Barta's rule for the spin-1/2 XXZ model on a square pyramid

The bonds ⟨ij⟩ are 1–2, 1–4, 1–5, 2–3, 2–5, 3–4, 3–5, 4–5. H = Σ J [SᵢˣSⱼˣ + SᵢʸSⱼʸ + Δ SᵢᶻSⱼᶻ], in the sector whose total Sᶻ is N below its maximum. Does Barta's rule, that E₀ ≥ min Hψ/ψ for positive ψ, apply to the lowest level E₀ of the sector named? Enclose that level.
  (a) N = 2; J = 4; Δ = 1/2; even under the site swap (1 2)(3 4) and even under the site swap (1 3)(2 4)
  (b) N = 2; J = 8 on 1–2, 1–4, 2–3, 3–4 and 4 elsewhere; Δ = 4; even under the site swap (1 2)(3 4) and even under the site swap (1 3)(2 4)

Bounds are rounded outwards (lower ones down, upper ones up). Percentages come from the rounded numbers as printed.

(a) The amplitudes (with their weights) are ψ₁ on ↓↓↑↑↑ (2), ψ₂ on ↓↑↓↑↑ (2), ψ₃ on ↓↑↑↓↑ (2), ψ₄ on ↓↑↑↑↓ (4). The weight w counts the configurations that share an amplitude, up to a sign. H is symmetric for the squared norm Σ wψ², and ⟨H⟩ = Σ wψ(Hψ)/Σ wψ². Now
  (Hψ)₁ = 4ψ₂ + 4ψ₄
  (Hψ)₂ = 4ψ₁ − 2ψ₂ + 4ψ₃ + 4ψ₄
  (Hψ)₃ = 4ψ₂ + 4ψ₄
  (Hψ)₄ = 2ψ₁ + 2ψ₂ + 2ψ₃ + 3ψ₄
The rule needs every off-diagonal element of H to be negative or zero. Around ψ₂ → ψ₁ → ψ₄ → ψ₂ the elements are 4, 4, 2. An odd number are positive, and changing the signs of amplitudes keeps the elements' product. So they cannot all be made negative, and the rule does not apply.

For an upper bound, ψ = (−7, 11, −7, 1) has Hψ = (48, −74, 48, −3) and ⟨H⟩ = (−672 − 1628 − 672 − 12)/(98 + 242 + 98 + 4) = −1492/221 ≤ −6.7511. Yet (1, 1, 1, 1) goes to (8, 10, 8, 9), from which the rule would give the false E₀ ≥ 8.

Making every off-diagonal element negative can only lower E₀, as replacing ψ by |ψ| shows, and then the rule holds. That matrix maps (5, 8, 5, 3) to (−44, −68, −44, −27), so E₀ ≥ −9. Completing squares keeps the signs:
  ⟨ψ|H + 34/5|ψ⟩ = (4/85)(17ψ₁ + 10ψ₂ + 10ψ₄)² + (4/85)(10ψ₂ + 17ψ₃ + 10ψ₄)² + (4/85)(2ψ₂ − 15ψ₄)² + (96/5)ψ₄² ≥ 0,
so E₀ ≥ −34/5.

Hence −6.8 ≤ E₀ ≤ −6.7511, a gap of 1.0% of the trial energy's depth below the best unsymmetrized configuration (at −2). Numerically (uncertified) E₀ ≈ −6.7657, so the lower bound has 70% of the slack.

(b) Now
  (Hψ)₁ = 8ψ₂ + 4ψ₄
  (Hψ)₂ = 8ψ₁ − 32ψ₂ + 8ψ₃ + 4ψ₄
  (Hψ)₃ = 8ψ₂ + 4ψ₄
  (Hψ)₄ = 2ψ₁ + 2ψ₂ + 2ψ₃
Around ψ₂ → ψ₁ → ψ₄ → ψ₂ the elements are 8, 4, 2, so again the rule does not apply.

For an upper bound, ψ = (−2, 9, −2, 0) has Hψ = (72, −320, 72, 10) and ⟨H⟩ = (−288 − 5760 − 288)/(8 + 162 + 8) = −3168/89 ≤ −35.5955. Yet (2, 1, 3, 2) goes to (16, 16, 16, 12), from which the rule would give the false E₀ ≥ 16/3.

With its off-diagonal elements made negative, H maps (3, 12, 3, 1) to (−100, −436, −100, −36), so E₀ ≥ −109/3 ≥ −36.3334. Better,
  ⟨ψ|H + 107/3|ψ⟩ = (2/321)(107ψ₁ + 24ψ₂ + 12ψ₄)² + (2/321)(24ψ₂ + 107ψ₃ + 12ψ₄)² + (2/8025)(25ψ₂ + 708ψ₄)² + (1196/75)ψ₄² ≥ 0,
so E₀ ≥ −107/3.

Hence −35.6667 ≤ E₀ ≤ −35.5955, a gap of 2.0% of the trial energy's depth below the best unsymmetrized configuration (at −32). Numerically E₀ ≈ −35.6586, so the upper bound has 89% of the slack.